One electron on the bare nuclei of C₃H₅Cl (SMILES C=CCCl)

The 9 nuclei of C₃H₅Cl are fixed by this idealized Z-matrix, in bohr and degrees:
C1
C2 C1 2.55
C3 C2 2.85 C1 125
Cl4 C3 3.35 C2 110 C1 120
H5 C1 2.05 C2 121 C3 180
H6 C1 2.05 C2 122 C3 0
H7 C2 2.05 C1 119 H5 0
H8 C3 2.05 C2 110 C1 −120
H9 C3 2.05 C2 112 C1 0
One nonrelativistic electron in ℝ³ has H = −½Δ − Σ Zᵢ/rᵢ in atomic units. We enclose the deepest levels of this ion, C₃H₅Cl³⁹⁺.

Bounds are rounded outwards (lower ones down, upper ones up). Percentages come from the printed numbers.

Near a nucleus Z, the other 8 attract by Φ + U₁ + U₂ + …, where the multipole Uₗ has the angular mean square (Mₗrˡ)²/(2l+1), so M₁ is the field. Its 1s level should be near e = −Z²/2 − Φ. Distances are shown rounded, but all sums use them unrounded.
Cl4: Φ = 6/7.12 + 6/5.09 + 6/3.35 + 1/8.72 + 1/7.74 + 1/5.61 + 1/4.46 + 1/4.43 ≈ 4.686, so e ≈ −149.186. The fields, 0.53 from C3, 0.23 from C2, 0.12 from C1, 0.051 from H9 and 4 more, combine to M₁ = 0.985; M₂ = 0.219 and M₃ = 0.053.

Cutting space into disjoint balls and their exterior, with Neumann conditions, lowers every level. For a nucleus alone in a ball of radius d, the slopes of hydrogen's regular s and p solutions at Zd give floors, in units of Z²: Cl (d = 0.9) has its first two levels above −0.501×289 and −0.126×289; C (d = 0.7) has no level under −0.522×36; H (d = 0.6) has no level under −2.557. In Cl4's ball the others attract by at most Σ Z/(distance − 0.9) ≈ 6/6.22 + 6/4.19 + 6/2.45 + 1/7.82 + 1/6.84 + 1/4.71 + 1/3.56 + 1/3.53, which rounds up to 5.9. The exterior's potential is harmonic, so it is lowest on some ball's surface. For each ball, here are that attraction, the floors under its first two levels, and the floor under the potential on its surface.
ball | others | first | second | surface
C1 | 9.6 | −28.4 | – | −18.2
C2 | 11.9 | −30.7 | – | −20.5
C3 | 12.9 | −31.7 | – | −21.5
Cl4 | 5.9 | −150.7 | −42.4 | −24.8
H9 (the worst H) | 12.6 | −15.2 | – | −14.3
So at most one level lies under ρ = −42.4, set by Cl4's second level, and the ground energy is at least −150.7, against −800 for the united atom. The balls tried give no ρ a full hartree above the 1s levels of C, so those aren't enclosed.

With that count, Temple's lower bound lies about σ²/(−42.4 − e) under the energy of a trial function with variance σ². A plain 1s has σ² ≈ M₁²/Z² + 9M₂²/2Z⁴ + 45M₃²/Z⁶. The factor 1 + Σ Uₗ(1/(lZ²) + r/((l+1)Z)), over l ≤ L, cancels those multipoles and gains about 9M₁²/4Z⁴ + 15M₂²/2Z⁶ + 525M₃²/8Z⁸.
Cl4: σ² ≈ 0.985²/289 + 0.219²/18560 + 0.053²/536390 ≈ 0.0034, and with every remainder bounded it is at most 0.0034, costing 0.0034/107 = 3.2×10⁻⁵. Polarizing gains 2.6×10⁻⁵ + 1.5×10⁻⁸ + 2.6×10⁻¹¹, and leaves σ² ≤ 2.8×10⁻⁶, 1.1×10⁻⁸, 5.0×10⁻⁹ for L = 1, 2, 3.

Temple's and Ritz's bounds take 90 ms of interval arithmetic. The table has the level's enclosure without polarization, its widths before rounding as L grows, and the best enclosure.
level | near | L=0 | widths at L=1, 2, 3 | best | width/Φ
1 | Cl4 | [−149.185669, −149.185636] | 3×10⁻⁸, 1×10⁻¹⁰, 5×10⁻¹¹ | [−149.185662652, −149.185662651] | 2×10⁻⁸%

To more digits Cl4's e is in [−149.1856366, −149.1856365], so level 1 lies between 2.60×10⁻⁵ and 2.62×10⁻⁵ below it. The balls' −150.7 was 1.0% too low.